Effective mass along ∇x from the ground state's density, in a centred rectangular lattice with plane group cm

In the infinite continuum, H = −∇² + (∇²√ρ)/√ρ has ground state √ρ, where

ρ = 1 − 0.35 C₁ + 0.7 C₂ − 0.4 C₃
C₁ = cos x cos y
C₂ = cos x sin y
C₃ = cos 2y

The coordinates are the phases of the reciprocal basis vectors, in which ∇² = ∂x² + 0.5∂y². For small k along ∇x the lowest band is φ|k|². Bound φ = m/m*, which is also a mean-field condensate's superfluid fraction at this density.

Bounds are rounded outwards (lower ones down, upper ones up). Percentages come from the printed numbers.

For periodic u, the state √ρ exp(iκ(x + u)) has energy κ²J, where J = ⟨ρ|∇(x + u)|²⟩ is a mean over the cell. The best u is exact to order κ², so φ = min J. Subdividing the cell proves 0.12 ≤ ρ ≤ 2.13, so φ ≥ 0.12. By Cauchy–Schwarz, any conserved current also gives a lower bound. A uniform one gives φ ≥ 1/⟨1/ρ⟩ ≥ 0.72, and straight streamlines (Leggett) the mean of each line's harmonic mean, φ ≥ 0.83. At fixed x, ρ averages to 1, so no u(x) improves on φ ≤ 1.

Any u has a residual r = ∇·ρ∇(x + u), and correcting it would lower J by exactly ⟨r (−∇·ρ∇)⁻¹ r⟩. Replacing ρ there by its extremes puts the minimum between J − R/0.12 and J − R/2.13, where R = ⟨r (−∇²)⁻¹ r⟩. These seven waves are needed, with −∇²f = tf:

wave | t | mean square
f₁ = sin x sin y | 1.5 | 1/4
f₂ = sin x cos y | 1.5 | 1/4
f₃ = sin 2x | 4 | 1/2
f₄ = sin x sin 3y | 5.5 | 1/4
f₅ = sin x cos 3y | 5.5 | 1/4
f₆ = sin 2x sin 2y | 6 | 1/4
f₇ = sin 2x cos 2y | 6 | 1/4

∇x·∇C₁ = −f₂, ∇x·∇C₂ = −f₁ and ∇x·∇C₃ = 0. So u = 0 has r = −0.7 f₁ + 0.35 f₂ and R = 0.7²×(1/4)/1.5 + 0.35²×(1/4)/1.5 ≈ 0.1021, giving 0.14 ≤ φ ≤ 0.96, which gains nothing from below. Next vary u in f₁ and f₂.

−∇·(C₁∇f₁) = (3/4) f₆
−∇·(C₂∇f₁) = (1/2) f₃ − (3/4) f₇
−∇·(C₃∇f₁) = −(1/4) f₁ + (5/4) f₄
−∇·(C₁∇f₂) = (1/2) f₃ + (3/4) f₇
−∇·(C₂∇f₂) = (3/4) f₆
−∇·(C₃∇f₂) = (1/4) f₂ + (5/4) f₅

With coefficients c₁ and c₂, J = 1 + 0.35 c₁ − 0.175 c₂ + 0.4 c₁² + 0.35 c₂². Near its minimum, u = −0.44 f₁ + 0.25 f₂ has J ≈ 0.9016 and
r = 0.004 f₁ + 0.19775 f₃ − 0.22 f₄ + 0.125 f₅ − 0.24675 f₆ − 0.165375 f₇.
Then R ≈ 0.0115 (its largest parts being 43% from f₃, 22% from f₆ and 19% from f₄), so 0.805 ≤ φ ≤ 0.897. The best u has the symmetry of ∇x·∇ρ, and all such waves up to a cutoff give:

symmetrized waves in u | J ≤ | φ ≥ | φ ≤ | width/(1 − φ) | time
2 with t ≤ 1.5 | 0.902 | 0.806 | 0.897 | 81% | 1 ms
5 with t ≤ 5.5 | 0.894 | 0.862 | 0.892 | 27% | 0.8 ms
11 with t ≤ 12 | 0.8885 | 0.8843 | 0.8883 | 3.6% | 0.8 ms
28 with t ≤ 25.5 | 0.88772 | 0.88740 | 0.88770 | 0.27% | 5 ms
63 with t ≤ 61.5 | 0.887648 | 0.887634 | 0.887647 | 0.012% | 1 ms
141 with t ≤ 133.5 | 0.88764458 | 0.88764441 | 0.88764457 | 0.00014% | 6 ms

So 1.12657704 ≤ m*/m ≤ 1.12657726. Second order in ρ − 1 gives 1 − 0.1021, which is provably too high, by about 9.1% of 1 − φ. Along ∇y, φ lies in [0.857, 0.858], so that direction is heavier.

Changing the modulation gives:

ρ | second order | certified φ
1 − 0.175 C₁ + 0.35 C₂ − 0.2 C₃ | 0.974 | [0.974, 0.975]
1 + 0.175 C₁ − 0.35 C₂ + 0.2 C₃ | 0.974 | [0.972, 0.973]
1 + 0.7 C₂ − 0.4 C₃ | 0.918 | [0.916, 0.917]
1 − 0.35 C₁ − 0.4 C₃ | 0.980 | [0.976, 0.977]
1 − 0.35 C₁ + 0.7 C₂ | 0.898 | [0.885, 0.886]